An expectation value from energy bounds for a quartic single well

(a) A particle on the line has H = −d²/dx² + V with V = 4x⁴ + x² + 4x (ħ²/2m = 1). E₀ is its lowest energy. Enclose ⟨x²⟩₀, the average in the eigenstate of energy E₀.
(b) As in (a), with V = 4x⁴ + 4x² + 4x.
(c) As in (a), with V = 4x⁴ + 9x² + 4x.

Bounds are rounded outwards (lower ones down, upper ones up). Gaps and percentages come from the rounded numbers as printed.

(a) If H + λO ≥ e, then E₀ + λ⟨O⟩₀ ≥ e. With an upper bound on E₀, each sign of λ bounds ⟨O⟩₀ from one side. Here O = x². Take ψ = φ = e^(−3(x + 1/3)²/2), so that ψ′/φ = −3x − 1. Averaging over the normalized φ², x is Gaussian with mean −1/3 and variance 1/6, so ⟨x⟩ = −1/3, ⟨x²⟩ = 5/18 and ⟨x⁴⟩ = 67/324. Then
  kinetic = ⟨9x² + 6x + 1⟩ = 5/2 − 2 + 1 = 3/2
  potential = ⟨4x⁴ + x² + 4x⟩ = 67/81 + 5/18 − 4/3 = −37/162
and E₀ ≤ 3/2 − 37/162 = 103/81 < 1.272.

For real W(x), integrating ‖ψ′ + Wψ‖² by parts gives H = A†A + U, with A = d/dx + W and U = V + W′ − W². As A†A ≥ 0, H ≥ inf U, and a number lies under U if the difference can be written with no negative term.

With λ = 6, V becomes 4x⁴ + 7x² + 4x. For W = −2x²/5 + 14x/5 + 3/5,
  W′ = 14/5 − 4x/5 and W² = 4x⁴/25 − 56x³/25 + 184x²/25 + 84x/25 + 9/25
  U = 96x⁴/25 + 56x³/25 − 9x²/25 − 4x/25 + 61/25
  U − 119/50 = (x + 1/2)²[(8/3)(x − 3/10)² + 88x²/75] + x²/25 ≥ 0
so H + 6O ≥ 119/50 = 2.38. Hence ⟨O⟩₀ ≥ (119/50 − 103/81)/6 = 4489/24300 > 0.184.

With λ = −3, V becomes 4x⁴ − 2x² + 4x. For W = −4x²/3 + x + 1,
  W′ = 1 − 8x/3 and W² = 16x⁴/9 − 8x³/3 − 5x²/3 + 2x + 1
  U = 20x⁴/9 + 8x³/3 − x²/3 − 2x/3
  U + 7/40 = 20x⁴/9 + 8x³/3 − x²/3 − 2x/3 + 7/40 = (x − 3/10)²[(20/9)(x + 9/10)² + 1/225] + (14/225)(x + 9/20)² ≥ 0
so H − 3O ≥ −7/40 = −0.175. Hence ⟨O⟩₀ ≤ (−7/40 − 103/81)/(−3) = 4687/9720 < 0.483.

So 0.184 ≤ ⟨x²⟩₀ ≤ 0.483, a gap of 84% of the observable's standard deviation (0.358). Numerically (uncertified) ⟨x²⟩₀ ≈ 0.2995. On the same scale the lower bound misses it by 32%, and the upper by 51%.

(b) Take ψ = (1 + 8x/15)φ with φ = e^(−5(x + 1/2)²/4), so that ψ′/φ = −4x²/3 − 19x/6 − 43/60. Averaging over the normalized φ², x is Gaussian with mean −1/2 and variance 1/5, so ⟨x⟩ = −1/2, ⟨x²⟩ = 9/20, ⟨x³⟩ = −17/40, ⟨x⁴⟩ = 193/400, ⟨x⁵⟩ = −93/160 and ⟨x⁶⟩ = 1237/1600. Then
  norm = ⟨64x²/225 + 16x/15 + 1⟩ = 16/125 − 8/15 + 1 = 223/375
  kinetic = ⟨16x⁴/9 + 76x³/9 + 2149x²/180 + 817x/180 + 1849/3600⟩ = 193/225 − 323/90 + 2149/400 − 817/360 + 1849/3600 = 797/900
  potential = ⟨256x⁶/225 + 64x⁵/15 + 1156x⁴/225 + 1216x³/225 + 124x²/15 + 4x⟩ = 4948/5625 − 62/25 + 55777/22500 − 2584/1125 + 93/25 − 2 = 2263/7500
and E₀ ≤ (797/900 + 2263/7500)/(223/375) = 13357/6690 < 1.9966. That decimal is used below.

With λ = 8, V becomes 4x⁴ + 12x² + 4x. For W = 73x/20 + 11/20,
  W′ = 73/20 and W² = 5329x²/400 + 803x/200 + 121/400
  U = 4x⁴ − 529x²/400 − 3x/200 + 1339/400
  U − 129/40 = 4x⁴ − 529x²/400 − 3x/200 + 49/400 = 4(x² − 1/6)² + (13/1200)(x − 9/13)² + 29/4680 ≥ 0
so H + 8O ≥ 129/40 = 3.225. Hence ⟨O⟩₀ ≥ (129/40 − 1.9966)/8 = 3071/20000 > 0.153.

With λ = −4, V becomes 4x⁴ + 4x. For W = −5x²/4 + 5x/4 + 3/4,
  W′ = 5/4 − 5x/2 and W² = 25x⁴/16 − 25x³/8 − 5x²/16 + 15x/8 + 9/16
  U = 39x⁴/16 + 25x³/8 + 5x²/16 − 3x/8 + 11/16
  U − 23/40 = 39x⁴/16 + 25x³/8 + 5x²/16 − 3x/8 + 9/80 = (39/16)(x² + 25x/39 − 1/6)² + (77/624)(x + 13/22)² + 3/1760 ≥ 0
so H − 4O ≥ 23/40 = 0.575. Hence ⟨O⟩₀ ≤ (23/40 − 1.9966)/(−4) = 1777/5000 < 0.356.

So 0.153 ≤ ⟨x²⟩₀ ≤ 0.356, a gap of 70% of the observable's standard deviation (0.290). Numerically (uncertified) ⟨x²⟩₀ ≈ 0.2271. On the same scale the lower bound misses it by 26%, and the upper by 44%.

(c) Take ψ = φ = e^(−15(x + 1/6)²/8), so that ψ′/φ = −15x/4 − 5/8. Averaging over the normalized φ², x is Gaussian with mean −1/6 and variance 2/15, so ⟨x⟩ = −1/6, ⟨x²⟩ = 29/180 and ⟨x⁴⟩ = 2473/32400. Then
  kinetic = ⟨225x²/16 + 75x/16 + 25/64⟩ = 145/64 − 25/32 + 25/64 = 15/8
  potential = ⟨4x⁴ + 9x² + 4x⟩ = 2473/8100 + 29/20 − 2/3 = 4409/4050
and E₀ ≤ 15/8 + 4409/4050 = 48011/16200 < 2.964. That decimal is used below.

With λ = 12, V becomes 4x⁴ + 21x² + 4x. For W = 14x/3 + 13/30,
  W′ = 14/3 and W² = 196x²/9 + 182x/45 + 169/900
  U = 4x⁴ − 7x²/9 − 2x/45 + 4031/900
  U − 53/12 = 4x⁴ − 7x²/9 − 2x/45 + 14/225 = 4(x² − 1/10)² + (1/45)(x − 1)² ≥ 0
so H + 12O ≥ 53/12 > 4.416. Hence ⟨O⟩₀ ≥ (53/12 − 2.964)/12 = 2179/18000 > 0.121.

With λ = −5, V becomes 4x⁴ + 4x² + 4x. For W = −3x²/4 + 17x/8 + 5/8,
  W′ = 17/8 − 3x/2 and W² = 9x⁴/16 − 51x³/16 + 229x²/64 + 85x/32 + 25/64
  U = 55x⁴/16 + 51x³/16 + 27x²/64 − 5x/32 + 111/64
  U − 69/40 = (55/16)(x² + 51x/110 − 1/20)² + (1/320)(x + 1/2)² + 83x²/3520 ≥ 0
so H − 5O ≥ 69/40 = 1.725. Hence ⟨O⟩₀ ≤ (69/40 − 2.964)/(−5) = 1239/5000 < 0.248.

So 0.121 ≤ ⟨x²⟩₀ ≤ 0.248, a gap of 57% of the observable's standard deviation (0.223). Numerically (uncertified) ⟨x²⟩₀ ≈ 0.1660. On the same scale the lower bound misses it by 20%, and the upper by 37%.